Rydberg blockade on a 14-site patch of the maple-leaf lattice, at detuning Δ = 1.5

14 atoms sit on a triangular grid of spacing 1 (dots are empty):
   .   1   2   .
 .   3   4   5
   .   .   6   7
 8   9  10  11
  12  13  14   .
A radius of 1.3 blockades 25 pairs. No such pair may be doubly excited. In units of half the Rabi frequency, H = −Σ σˣᵢ − Δk on the allowed configurations, where k counts excited atoms and Δ = 1.5. Bound the lowest energy E₀.

Bounds, including those on Hψ/ψ, ⟨k⟩ and the cliques' levels, are rounded outwards (lower ones down, upper ones up). Widths come from the printed bounds.

Keeping the blockade only inside the cliques {1,3}, {2,4,5}, {6,7,11}, {8,9,12}, {10,13,14} enlarges the space, which can only lower the energy. Each clique is then a superatom whose drive grows as √size, with lowest level −(1.5 + √(2.25 + 4×3))/2 > −2.638 and −(1.5 + √(2.25 + 4×2))/2 > −2.351, so E₀ ≥ −4×2.638 − 2.351 = −12.903.

Off-diagonal elements are ≤ 0, so E₀ ≥ min Hψ/ψ for any ψ > 0 (Barta). The N(k) configurations with k excitations leave at most F(k) atoms free to be excited. Take ψ = 0.88ᵏ. Then Hψ/ψ (last column) is lowest for an excited set that leaves the most free:
k | N | such a set | its free atoms | F | −k/0.88 − 1.5k − 0.88F ≥
0 | 1 | {} | {1…14} | 14 | −12.32
1 | 14 | {3} | {2,5…14} | 11 | −12.32
2 | 66 | {2,3} | {6…14} | 9 | −13.2
3 | 123 | {2,3,7} | {8,9,10,12,13,14} | 6 | −13.19
4 | 82 | {2,3,6,14} | {8,9,12} | 3 | −13.19
5 | 13 | {1,5,8,11,13} | {} | 0 | −13.19
So this ψ gives E₀ ≥ −13.20. From above, ψ = 1ᵏ weights the rows by N×1ᵏ ≈ 1, 14, 66, 123, 82, 13. The unrounded weights give ⟨k⟩ ≥ 3.036, so E₀ ≤ −(1.5 + 2/1)⟨k⟩ ≤ −10.62.

Now let ψ be any function of k. Barta gives E₀ ≥ −13.17 if every ratio r(k) = ψ(k+1)/ψ(k) has F(k)r(k) ≤ 13.17 − 1.5k − k/r(k−1). Rounding each down:
  r(0) = 13.17/14 → 0.94
  r(1) = (13.17 − 1.5 − 1/0.94)/11 → 0.964
  r(2) = (13.17 − 3 − 2/0.964)/9 → 0.899
  r(3) = (13.17 − 4.5 − 3/0.899)/6 → 0.888
  r(4) = (13.17 − 6 − 4/0.888)/3 → 0.888
and finally 13.17 − 7.5 − 5/0.888 ≈ 0.039 ≥ 0. This is a tridiagonal eigenproblem with squared off-diagonals (k+1)F(k) = 14, 22, 27, 24, 15. Rayleigh's upper bound replaces F(k) by its mean (k+1)N(k+1)/N(k), giving 14, 2²×66/14 ≈ 18.9, 3²×123/66 ≈ 16.8, 4²×82/123 ≈ 10.7, 5²×13/82 ≈ 3.96.

Or each excited atom brings its own factor:
atoms | neighbours | factor | true occupation ≈
3 | 3: {1,4} | 1.2 | 0.75
8 | 8: {9,12} | 0.96 | 0.45
1 | 1: {2,3,4} | 0.98 | 0.02
2 | 2: {1,4,5} | 1.2 | 0.71
7 | 7: {5,6,11} | 0.85 | 0.40
12 | 12: {8,9,13} | 0.85 | 0.16
14 | 14: {10,11,13} | 0.85 | 0.40
5 | 5: {2,4,6,7} | 0.98 | 0.03
9 | 9: {8,10,12,13} | 0.85 | 0.10
11 | 11: {6,7,10,14} | 0.96 | 0.07
13 | 13: {9,10,12,14} | 0.96 | 0.19
4 | 4: {1,2,3,5,6} | 0.32 | 0.01
6 | 6: {4,5,7,10,11} | 0.85 | 0.21
10 | 10: {6,9,11,13,14} | 0.85 | 0.09
Of the 299 configurations, none is worse than the first of these three:
  {2,3,7,12,14} excited, none free: −7.5 − 2/1.2 − 3/0.85 ≥ −12.697
  {2,3,7,10,12} excited, none free: −7.5 − 2/1.2 − 3/0.85 ≥ −12.697
  {2,3,7,9,14} excited, none free: −7.5 − 2/1.2 − 3/0.85 ≥ −12.697
So E₀ ≥ −12.697, against −13.20 with one factor.

Barta's and Rayleigh's bounds, each optimized separately, with parameters counted after symmetry and widths relative to the 3.8539 that driving provably gains below −7.5:
  ψ(k), from the two tridiagonal eigenvalues (5 parameters): [−13.1606, −10.7132], 64%
  a factor per excited atom (14 parameters): [−12.6758, −11.2887], 36%
  × a function of k (18 parameters): [−12.3252, −11.2946], 27%
  × a factor per free atom (30 parameters): [−11.5902, −11.3450], 6.4%
  × pair factors at distance 2 in the blockade graph (45 parameters, 0.2 s): [−11.5089, −11.3465], 4.2%
  eigenvector (all 299 configurations): [−11.3540, −11.3539]

Elsewhere ψ(k) gives [−3.04, −2.85] at Δ = −4, [−8.56, −6.96] at Δ = 0, [−14.99, −12.43] at Δ = 2 and [−100.75, −100.19] at Δ = 20. For large Δ the ends approach −5Δ − 15/Δ and −5Δ − 3.96/Δ.